Choosing N-representability conditions beyond P, Q and G: 4 electrons in 5 orbitals of [CH₂=CH···H···CHO]⁺ with H1 1.20 Å from C2 and 1.50 Å from C7

The reacting complex [CH₂=CH···H···CHO]⁺, with H1 1.20 Å from C2 and 1.50 Å from C7, in a straight line. Bond lengths in Å: C7–O 1.19. We keep 4 electrons in 5 delocalized RHF/6-31G orbitals, named by their main parts, and freeze the other 26. Filled in the mean field: 1 = σ(C2–H1–C7), 2 = π(C7–O). Empty: 3 = π*(C7–O), 4 = σ*(H1–C2) − σ*(H1–C7–O), 5 = σ*(H1–C2) + σ*(H1–C7–O).

H = Σ h_pq E_pq + ½ Σ (pq|rs)(E_pq E_rs − δ_qr E_ps), where E_pq = a_p†a_q + b_p†b_q, and a and b annihilate up and down electrons. Our bounds are for this finite model, defined by these rounded integrals, with h_pq = h_qp, (pq|rs) = (qp|rs) = (rs|pq) and all others zero. All energies are in millihartree.
h11 = −2007, h22 = −1967, h33 = −1624, h44 = −1624, h55 = −1029, h14 = −96, h15 = −86, h23 = 7, h45 = 131
(11|11) = 581, (11|22) = 253, (11|33) = 297, (11|44) = 390, (11|55) = 570, (22|22) = 597, (22|33) = 534, (22|44) = 408, (22|55) = 260, (33|33) = 560, (33|44) = 440, (33|55) = 303, (44|44) = 458, (44|55) = 403, (55|55) = 600
(12|12) = 3, (13|13) = 6, (14|14) = 88, (15|15) = 124, (23|23) = 169, (24|24) = 12, (25|25) = 3, (34|34) = 19, (35|35) = 6, (45|45) = 101
(11|14) = −45, (11|15) = 82, (11|23) = 50, (11|45) = 43, (22|14) = 72, (22|15) = 1, (22|23) = −104, (22|45) = −100, (33|14) = 92, (33|15) = 1, (33|23) = 4, (33|45) = −113, (44|14) = 44, (44|15) = −12, (44|23) = 22, (44|45) = −55, (55|14) = −52, (55|15) = 62, (55|23) = 48, (55|45) = 57
(12|13) = 4, (12|24) = 3, (12|25) = −2, (12|34) = 5, (12|35) = −3, (13|24) = 5, (13|25) = −3, (13|34) = 8, (13|35) = −4, (14|15) = 22, (14|23) = 23, (14|45) = −84, (15|45) = −27, (23|45) = −12, (24|25) = −5, (24|34) = 4, (24|35) = −3, (25|34) = −3, (25|35) = 3, (34|35) = −9

How cheaply can we bound the energy E of the lowest singlet to within 0.4? The variational 2-RDM (two-electron reduced density matrix) lower bound, or bootstrap, is a semidefinite program. Its unknowns are the one- and two-body moments (expectation values), and it minimizes ⟨H⟩ under conditions that the true state meets. The moments that it finds, the minimizer, need not be those of any state. They can be taken real, and averaged over spin rotations and the changes of orbitals' signs that leave H unchanged. We start with the sum rules ⟨N⟩ = 4, ⟨E_pq N⟩ = 4⟨E_pq⟩ and ⟨S²⟩ = 0, and with ⟨O†O⟩ ≥ 0 for every O that removes two electrons (the P condition), adds two (Q) or moves one (G). At each step we try further conditions, going on to larger ones, up to a limit, if none gains much. We shortlist them by their results, and from that list keep the cheapest that meets the target, or else the cheapest that gains at least nine tenths as much as the best.

For orbital 1, say, α1 = a1†a1, β1 = b1†b1, α1′ = 1 − α1, n1 = E11, m1 = 2 − n1, S1 is its spin, and z1, s1 and d1 project on zero, single and double occupation. A configuration lists the number of electrons in each orbital. The upper bound comes from a truncated configuration-interaction (CI) trial state, here CI in the configurations 22000, 20200, 02020, 21100, 02002, 11110, 02011, 00220, 00202, 12001, 20020 and 10210, at −5814.462. Its main configurations, with their weights rounded down, are 22000 94.6%, 20200 4.0%, 02020 0.44%, 02002 0.32%, 21100 0.30%, 11110 0.10%. We build several such states with the help of full CI, which is affordable here, and pick one with a small error. Full CI also guides the search, by showing how much is left to gain. Numbers are computed in floating point unless they are called proved. Proved bounds are rounded outwards. Unproved energies and gains can be off by 1 in their last digit, as we round them so that they add up. Working uses the printed numbers, an expectation value given without working uses the unrounded moments, and a 0 may be a small number rounded.

Step 1. P, Q and G give −5815.951, which leaves a gap of 1.489. We show a few of the moments, rounded, in units of 10⁻⁵. We mostly pick ones that differ a lot from the trial state's, or that a test below depends on.
moment | meaning | trial state | minimizer
z1 | σ(C2–H1–C7) empty | 866 | 966
m1m2 | holes in σ(C2–H1–C7) times holes in π(C7–O) | 238 | 3012
m1n3 | holes in σ(C2–H1–C7) times electrons in π*(C7–O) | 238 | 2763
m2n3 | holes in π(C7–O) times electrons in π*(C7–O) | 16685 | 17042
S1·S3 | spin correlation of σ(C2–H1–C7) and π*(C7–O) | 26 | 76
E41² | a pair from σ(C2–H1–C7) to orbital 4 | −13562 | −14446
E41E32 | electrons from σ(C2–H1–C7) to orbital 4 and from π(C7–O) to π*(C7–O) | −5355 | −6772
Against the trial state, the minimizer changes the terms of H that move no electrons by +2.72. Among the others, it saves most on moving a pair from σ(C2–H1–C7) to orbital 4 (−0.78), then two electrons from σ(C2–H1–C7) and π(C7–O) to π*(C7–O) and orbital 4 (−0.72), then a pair from σ(C2–H1–C7) to orbital 5 (−0.59).
With K = n3 + n4 + n5 electrons excited, ⟨K(K − 1)⟩/⟨K⟩ would be 1 for double excitations alone. It is 1.00 in the trial state and 1.49 in the minimizer, whose excitations come in larger bunches.

Erdahl's T1 condition is ⟨O†O + OO†⟩ ≥ 0 for any sum O of products of three annihilators. The three-body terms cancel. T2 is like T1, but for products of a creator followed by two annihilators. The negative eigenvalues of the whole T1 matrix, over spin orbitals, add up to −2720 in those units, with most weight on products of the orbitals 133 (23%), 225 (19%), 224 (17%) and 234 (8%). Those of T2 add up to −21987, led by 2†13 (14%), 3†25 (9%), 3†24 (8%) and 3†23 (6%).

To find the numbered tests, we scan thousands of simple inequalities at the minimizer, and pick a few that it breaks, favouring short ones with a large estimated gain. For contrast, we sometimes add one that it meets.

(1) The spin of π*(C7–O) can couple to σ(C2–H1–C7) only while that holds one electron, and S1·S3 is −¾ in a singlet and ¼ in a triplet. So S1·S3 ≤ ¼ s1.
⟨¼ s1 − S1·S3⟩ = ¼(152) − 76 = −38, which is impossible. The trial state gives 3.2.

(2) An odd number of electrons in σ(C2–H1–C7), π(C7–O) and π*(C7–O) leaves a net spin. With Y = m1 − m2 + n3 − 1 and T = S1 + S2 + S3, Y + 2Tz is odd, so its square is at least 1, and averaging over rotations gives 3Y² + 4T² ≥ 3.
⟨Y²⟩ = ⟨1 − m1 + 3 m2 − n3 + 2 z1 + 2 z2 + 2 d3 − 2 m1m2 + 2 m1n3 − 2 m2n3⟩ = 100000 − 2084 + 3(8835) − 8727 + 2(966) + 2(4177) + 2(4151) − 2(3012) + 2(2763) − 2(17042) = 99700
⟨T²⟩ = ⟨¾ s1 + ¾ s2 + ¾ s3 + 2 S1·S2 + 2 S1·S3 + 2 S2·S3⟩ = ¾(152) + ¾(480) + ¾(425) + 2(−106) + 2(76) + 2(−310) ≈ 113
⟨3Y² + 4T² − 3⟩ = 3(99700) + 4(113) − 300000 = −448, which is impossible. The trial state gives 172.

(3) An orbital that is empty or doubly occupied acts as a spin ½ (Anderson's pseudospin), which adding a pair flips. W = ¼[(n4 − 1)(n5 − 1) + (E45² + E54²)] is a product of the pseudospins of orbitals 4 and 5. It is ¼ or −¾ if neither is singly occupied, and otherwise 0. So W ≤ ¼(1 − s4).
⟨¼(1 − s4) − W⟩ = ⟨¼ n5 + ½ d4 − ¼ n4n5 − ½ E54²⟩ = ¼(835) + ½(582) − ¼(276) − ½(848) = 6.75, so it holds. The trial state gives 11.3.

T2′ extends T2 by letting each of its two squares add its own single annihilators, on any of the same orbitals, to O. Braces limit O to some orbitals. Three sets in braces give the orbitals for each of O's three factors. Doublet or quartet limits O to that spin. We can ask that a few orbitals have a positive reduced density matrix, with only the electron numbers and spins that the other orbitals can complete. Its higher moments are new unknowns, shared with any other condition on those orbitals.
A condition's cost is its number of Lagrange multipliers: one for an equation or inequality, and r(r + 1)/2 for each spin block with r rows, which makes 1000 for P, Q and G. Its least eigenvalue is that of its matrix at the current minimizer, in the moments' units, with a row for each distinct product of operators. Its gain is the rise in the bound when we add it and solve again. A density matrix has a row for each allowed state. Higher moments are chosen to make the least eigenvalue as large as possible, even where kept conditions share them.
To search for good orbitals for a type of condition, we estimate the gains of many choices, solve with up to three of the most promising, and list the best. Other candidates may just take the orbitals of a numbered test. In all we solve with 12 conditions, and list 6.
condition | cost | least eigenvalue | gain
(1) alone | 1 | – | 0.023
T1 on {1,4,5} | 37 | −72 | 0.215
quartet T1 | 55 | 0 | 0.000
T2′ on {1,3} | 81 | −54 | 0.016
density matrix of {1,2,3} | 91 | −89 | 0.318
T1 on {3,4}{1,2,4}{2,3,4} | 146 | −263 | 0.299
We keep the density matrix of {1,2,3}, and the gap falls to 1.171.

Step 2. The unit is now 10⁻⁴.
moment | meaning | trial state | minimizer
z1 | σ(C2–H1–C7) empty | 87 | 93
m1m2 | holes in σ(C2–H1–C7) times holes in π(C7–O) | 24 | 95
m2n4 | holes in π(C7–O) times electrons in orbital 4 | 21 | 94
E21E43 | electrons from σ(C2–H1–C7) to π(C7–O) and from π*(C7–O) to orbital 4 | −149 | −237
E31E42 | electrons from σ(C2–H1–C7) to π*(C7–O) and from π(C7–O) to orbital 4 | −11 | −211

The negative eigenvalues of T1 add up to −151, led by 124 (20%), 234 (14%), 123 (11%) and 114 (9%). Those of T2 add up to −1129, led by 3†14 (5%), 1†12 (5%), 4†24 (5%) and 3†23 (5%).

(4) This tests the amplitude for moving two electrons from σ(C2–H1–C7) and π*(C7–O) to π(C7–O) and orbital 4 with the T2 operators u = b1†a1a3, v = b1†a2a4 and w = b4†a1a3, writing (u,v) for ⟨u†v + vu†⟩.
(u,u) = ⟨α1β1′α3 + α1′β1α3′⟩ = ⟨½ m1 − z1 + ⅔ S1·S3⟩ = ½(198) − 93 + ⅔(0) = 6
(v,v) = ⟨β1′α2α4 + β1α2′α4′⟩ = ⟨½ m2 − ¼ m1m2 + ¼ m1n4 − ¼ m2n4 + ⅓ S1·S2 + ⅓ S1·S4 + ⅓ S2·S4⟩ = ½(889) − ¼(95) + ¼(249) − ¼(94) + ⅓(−3) + ⅓(−6) + ⅓(−2) ≈ 456
(w,w) = ⟨α1α3β4′ + α1′α3′β4⟩ = ⟨½ n3 − ¼ m1n3 + ¼ m1n4 − ¼ n3n4 + ⅓ S1·S3 + ⅓ S1·S4 + ⅓ S3·S4⟩ = ½(874) − ¼(69) + ¼(249) − ¼(71) + ⅓(0) + ⅓(−6) + ⅓(−3) ≈ 461
(u,v) = ⟨a2†a4†a3a1⟩ = ⟨⅙ E21E43 − ⅙ E41E23⟩ = ⅙(−237) − ⅙(183) = −70
(u,w) = ⟨b4†b1α1′ − b4†b1α3⟩ = ⟨½ E41m1 − ⅓ E41n3 − ⅙ E31E43⟩ = ½(4) − ⅓(−99) − ⅙(26) ≈ 31
(v,w) = 0
For O = 16u + 2v − w, (O,O) = 256(6) + 4(456) + 461 + 64(−70) − 32(31) − 4(0) = −1651, which is impossible. The trial state gives 532. Mixing in 1651/2183 ≈ 76% of the trial state would repair it, so alone it can close at most that much of the gap.

A triangle inequality says that the probabilities of an occupation pattern on three spin orbitals and of its opposite have a nonnegative sum.
We solve with 17 conditions, and list 8.
condition | cost | least eigenvalue | gain
(4) alone | 1 | – | 0.171
density matrix of {4,5} | 15 | −0.70 | 0.016
T1 on {1,4,5} | 37 | −6.2 | 0.170
T1 on {1,4}{2,3}{2,3} | 39 | −14 | 0.210
T2′ on {4,5} | 81 | −1.7 | 0.006
quartet T2 on {2,3}†{2,3}{1,3,4,5} | 105 | −12 | 0.307
(4) for every choice of orbitals | 120 | – | 0.171
all triangle inequalities | 240 | 0.11 | 0.000
We keep quartet T2 on {2,3}†{2,3}{1,3,4,5}, and the gap falls to 0.864.

Step 3.
moment | meaning | trial state | minimizer
m1m2 | holes in σ(C2–H1–C7) times holes in π(C7–O) | 24 | 65
m2n5 | holes in π(C7–O) times electrons in orbital 5 | 5 | 38
n4n5 | electrons in orbital 4 times electrons in orbital 5 | 7 | 30
E54 | an electron from orbital 4 to orbital 5 | 45 | 50
E51² | a pair from σ(C2–H1–C7) to orbital 5 | −1150 | −1194

The negative eigenvalues of T1 add up to −66, led by 114 (21%), 145 (15%), 223 (11%) and 115 (8%). Those of T2 add up to −533, led by 5†14 (7%), 4†25 (5%), 3†23 (4%) and 4†24 (4%).

(5) This tests the amplitude for moving a pair from orbital 4 to orbital 5 with the T2 operators u = b5†a3a5, v = b4†a3a5, w = b5†a3a4 and x = b3†a4a5.
(u,u) = ⟨α3α5β5′ + α3′α5′β5⟩ = ⟨½ n5 − d5 + ⅔ S3·S5⟩ = 5
(v,v) = ⟨α3β4′α5 + α3′β4α5′⟩ = ⟨½ n4 − ¼ n3n4 + ¼ n3n5 − ¼ n4n5 + ⅓ S3·S4 + ⅓ S3·S5 + ⅓ S4·S5⟩ = 50
(w,w) = ⟨α3α4β5′ + α3′α4′β5⟩ = ⟨½ n5 + ¼ n3n4 − ¼ n3n5 − ¼ n4n5 + ⅓ S3·S4 + ⅓ S3·S5 + ⅓ S4·S5⟩ = 33
(x,x) = ⟨β3′α4α5 + β3α4′α5′⟩ = ⟨½ n3 − ¼ n3n4 − ¼ n3n5 + ¼ n4n5 + ⅓ S3·S4 + ⅓ S3·S5 + ⅓ S4·S5⟩ = 427
(u,v) = ⟨b5†b4 − b5†b4α3 − b5†b4α5⟩ = ⟨½ E54 − ½ E54n5 − ⅓ E54n3 − ⅙ E34E53⟩ = 13
(u,w) = ⟨a5†a4α3 − a5†a4β5⟩ = ⟨−½ E54n5 + ⅙ E54n3 − ⅙ E34E53⟩ = −9
(u,x) = ⟨−a4†b5†b3a3⟩ = ⟨−½ E43E53⟩ = 19
(v,w) = ⟨−a5†b5†b4a4⟩ = ⟨−½ E54²⟩ = −40
(v,x) = ⟨−a4†b4†b3a3⟩ = ⟨−½ E43²⟩ = −37
(w,x) = ⟨a5†b5†b3a3⟩ = ⟨½ E53²⟩ = 1
For O = 10u − 8v − 7w − x, (O,O) = 100(5) + 64(50) + 49(33) + 427 − 160(13) − 140(−9) − 20(19) + 112(−40) + 16(−37) + 14(1) = −514, which is impossible. The trial state gives 382. So alone it can close at most 514/896 ≈ 57% of the gap.

We solve with 16 conditions, and list 8.
condition | cost | least eigenvalue | gain
(5) alone | 1 | – | 0.039
density matrix of {4,5} | 15 | −0.56 | 0.031
T1 on {1,4,5} | 37 | −6.4 | 0.223
T1 on {1,4}{2,3}{2,3} | 39 | −1.2 | 0.008
(5) for every choice of orbitals | 60 | – | 0.039
quartet T2 on {4,5}†{1,3,4}{2,3,4} | 78 | −3.0 | 0.036
T2′ on {4,5} | 81 | −0.72 | 0.000
all triangle inequalities | 240 | 0.40 | 0.000
The last addition has raised the gain of the density matrix of {4,5} from 0.016 to 0.031. We keep T1 on {1,4,5}, and the gap falls to 0.641.

Step 4. The unit is now 10⁻⁵.
moment | meaning | trial state | minimizer
m1m2 | holes in σ(C2–H1–C7) times holes in π(C7–O) | 238 | 426
m2n3 | holes in π(C7–O) times electrons in π*(C7–O) | 16685 | 16903
m2n5 | holes in π(C7–O) times electrons in orbital 5 | 54 | 174
E32 | an electron from π(C7–O) to π*(C7–O) | 6025 | 6352
E43² | a pair from π*(C7–O) to orbital 4 | 340 | 757
Against the trial state, the minimizer changes the terms of H that move no electrons by +1.48. Among the others, it saves most on moving an electron from π(C7–O) to π*(C7–O) (−0.36), then a pair from π(C7–O) to π*(C7–O) (−0.29), then a pair from π(C7–O) to orbital 4 (−0.20).

The negative eigenvalues of T1 add up to −232, led by 114 (21%), 223 (16%), 233 (11%) and 115 (7%). Those of T2 add up to −2507, led by 3†23 (6%), 1†12 (5%), 4†25 (5%) and 1†13 (5%).

(6) This tests the amplitude for moving a pair from π*(C7–O) to orbital 4 with the T2 operators u = b4†a2a3, v = b5†a1a5, w = b5†a1a4 and x = b3†a2a4.
(u,u) = ⟨α2α3β4′ + α2′α3′β4⟩ = ⟨½ n3 − ¼ m2n3 + ¼ m2n4 − ¼ n3n4 + ⅓ S2·S3 + ⅓ S2·S4 + ⅓ S3·S4⟩ = 27
(v,v) = ⟨α1α5β5′ + α1′α5′β5⟩ = ⟨½ n5 − d5 + ⅔ S1·S5⟩ = 47
(w,w) = ⟨α1α4β5′ + α1′α4′β5⟩ = ⟨½ n4 − ¼ m1n4 + ¼ m1n5 − ¼ n4n5 + ⅓ S1·S4 + ⅓ S1·S5 + ⅓ S4·S5⟩ = 358
(x,x) = ⟨α2β3′α4 + α2′β3α4′⟩ = ⟨½ n4 + ¼ m2n3 − ¼ m2n4 − ¼ n3n4 + ⅓ S2·S3 + ⅓ S2·S4 + ⅓ S3·S4⟩ = 4563
(u,v) = 0
(u,w) = 0
(u,x) = ⟨−a4†b4†b3a3⟩ = ⟨−½ E43²⟩ = −379
(v,w) = ⟨a5†a4 − a5†a4α1′ − a5†a4β5⟩ = ⟨½ E54 − ½ E54n5 − ⅙ E54m1 − ⅙ E51E14⟩ = −120
(v,x) = 0
(w,x) = ⟨−a2†b5†b3a1⟩ = ⟨−⅓ E21E53 − ⅙ E51E23⟩ = −163
For O = 13u + 5v + 2w + x, (O,O) = 169(27) + 25(47) + 4(358) + 4563 + 130(0) + 52(0) + 26(−379) + 20(−120) + 10(0) + 4(−163) = −1173, which is impossible. The trial state gives 1557.

We solve with 12 conditions, and list 6.
condition | cost | least eigenvalue | gain
(5) alone | 1 | – | 0.004
(6) with any coefficients | 10 | −6.7 | 0.014
quartet T1 on {1,2,3,4} | 10 | 1.4 | 0.000
quartet T2 on {3,4}†{2,4}{3,4} | 21 | −5.2 | 0.007
T1 on {2,3,4} | 37 | −16 | 0.021
density matrix of {1,4,5} | 91 | −2.2 | 0.118
The last addition has cut the gain of (5) from 0.039 to 0.004. We keep the density matrix of {1,4,5}, and the gap falls to 0.523.

Step 5.
moment | meaning | trial state | minimizer
m1 | holes in σ(C2–H1–C7) | 1848 | 1946
n4 | electrons in orbital 4 | 1118 | 1202
m2n3 | holes in π(C7–O) times electrons in π*(C7–O) | 16685 | 16892
E32 | an electron from π(C7–O) to π*(C7–O) | 6025 | 6358
E43² | a pair from π*(C7–O) to orbital 4 | 340 | 569

The negative eigenvalues of T1 add up to −151, led by 223 (20%), 114 (15%), 123 (14%) and 233 (13%). Those of T2 add up to −1443, led by 3†23 (8%), 4†23 (7%), 1†23 (6%) and 1†12 (5%).

(7) This tests the amplitude for moving a pair from π*(C7–O) to orbital 4 with the T2 operators u = b4†a2a3, v = b5†a2a3, w = b3†a2a4 and x = b3†a3a5.
(u,u) = ⟨α2α3β4′ + α2′α3′β4⟩ = ⟨½ n3 − ¼ m2n3 + ¼ m2n4 − ¼ n3n4 + ⅓ S2·S3 + ⅓ S2·S4 + ⅓ S3·S4⟩ = 14
(v,v) = ⟨α2α3β5′ + α2′α3′β5⟩ = ⟨½ n3 − ¼ m2n3 + ¼ m2n5 − ¼ n3n5 + ⅓ S2·S3 + ⅓ S2·S5 + ⅓ S3·S5⟩ = 8
(w,w) = ⟨α2β3′α4 + α2′β3α4′⟩ = ⟨½ n4 + ¼ m2n3 − ¼ m2n4 − ¼ n3n4 + ⅓ S2·S3 + ⅓ S2·S4 + ⅓ S3·S4⟩ = 4581
(x,x) = ⟨α3β3′α5 + α3′β3α5′⟩ = ⟨½ n3 − d3 + ⅔ S3·S5⟩ = 225
(u,v) = ⟨b5†b4α2′ − b5†b4α3⟩ = ⟨⅓ E54m2 − ⅓ E54n3 − ⅙ E52E24 − ⅙ E34E53⟩ = −1
(u,w) = ⟨−a4†b4†b3a3⟩ = ⟨−½ E43²⟩ = −284
(u,x) = ⟨a5†b4†b3a2⟩ = ⟨⅙ E42E53 + ⅓ E52E43⟩ = 15
(v,w) = ⟨−a4†b5†b3a3⟩ = ⟨−½ E43E53⟩ = 79
(v,x) = ⟨a5†b5†b3a2⟩ = ⟨½ E52E53⟩ = −3
(w,x) = ⟨a3†a5†a4a2⟩ = ⟨⅙ E32E54 − ⅙ E52E34⟩ = 36
For O = 17u − 6v + w − x, (O,O) = 289(14) + 36(8) + 4581 + 225 − 204(−1) + 34(−284) − 34(15) − 12(79) + 12(−3) − 2(36) = −1878, which is impossible. The trial state gives 1343. So alone it can close at most 1878/3221 ≈ 58% of the gap.

We solve with 23 conditions, and list 12.
condition | cost | least eigenvalue | gain
(7) alone | 1 | – | 0.019
(7) with any coefficients | 10 | −6.1 | 0.019
T1 on {2,3,4} | 37 | −9.5 | 0.025
quartet T2 on {2,4,5}†{2,4}{3,4} | 45 | −5.1 | 0.008
T2′ on {1,2} | 81 | 31 | 0.000
density matrix of {2,3,4} | 91 | −1.1 | 0.034
T1 on {2,4}{3,4}{2,3,5} | 130 | −13 | 0.039
T1 on {2,3,4,5} | 220 | −13 | 0.040
T2′ on {2,4,5}†{3}{2,4} | 231 | −4.7 | 0.008
all triangle inequalities | 240 | 2.0 | 0.000
quartet T2 on {1,2,4,5}†{1,3,4,5}{2,3,4,5} | 820 | −17 | 0.072
all of T1 | 875 | −23 | 0.074
We keep quartet T2 on {1,2,4,5}†{1,3,4,5}{2,3,4,5}, and the gap falls to 0.451.

Step 6.
moment | meaning | trial state | minimizer
m1 | holes in σ(C2–H1–C7) | 1848 | 1944
n4 | electrons in orbital 4 | 1118 | 1189
S2·S3 | spin correlation of π(C7–O) and π*(C7–O) | −280 | −312
E32 | an electron from π(C7–O) to π*(C7–O) | 6025 | 6350
E32² | a pair from π(C7–O) to π*(C7–O) | −39395 | −39588

The negative eigenvalues of T1 add up to −59, led by 233 (22%), 223 (20%), 114 (18%) and 115 (15%). Those of T2 add up to −594, led by 3†23 (14%), 4†14 (8%), 3†33 (6%) and 3†14 (5%).

We solve with 10 conditions, and list 6.
condition | cost | least eigenvalue | gain
quartet T1 | 55 | 0 | 0.000
quartet T2 on {1,3,4}†{1,3,4}{2,3,4} | 171 | −3.3 | 0.003
density matrices of {1,2,4}, {1,2,5}, {1,3,4} and {2,3,4} | 364 | −0.66 | 0.055
T2′ on {2,3,4} | 606 | −1.2 | 0.004
all of T1 | 875 | −9.8 | 0.032
T2 on {1,2,3,4,5}†{3,4}{1,2,3,4} | 2155 | −30 | 0.035
We keep the density matrices of {1,2,4}, {1,2,5}, {1,3,4} and {2,3,4}, and the gap falls to 0.396.

These six additions cost 1508, and meet the target. Leaving out each addition in turn would lose 0.016, 0.032, 0.000, 0.026, 0.054 and 0.055. So T1 on {1,4,5}, the costliest that the target can spare, could now be dropped, which would save 37 and leave a gap of 0.396. For comparison, P, Q and G would leave 0.523 with all of T1 at a cost of 875, or 0.318 with all of T2′ at a cost of 10455.

For the conditions that we kept, the Lagrange multipliers write H as a constant plus terms with nonnegative expectation values (a sum-of-squares certificate, too long to print). Rounding them and the trial state, checking in exact arithmetic and rounding the result outwards proves −5814.859 ≤ E ≤ −5814.462.
Evaluating the certificate in the trial state shows where the remaining gap is, rounded so as to add up: 0.064 in P, 0.001 in Q, 0.069 in G, 0.036 in the density matrix of {1,2,3}, 0.048 in quartet T2 on {2,3}†{2,3}{1,3,4,5}, 0.090 in the density matrix of {1,4,5}, 0.056 in quartet T2 on {1,2,4,5}†{1,3,4,5}{2,3,4,5} and 0.032 in the density matrices of {1,2,4}, {1,2,5}, {1,3,4} and {2,3,4}. The other condition has under 0.001. Full CI gives −5814.775, so 0.313 of the gap is the trial state's own error.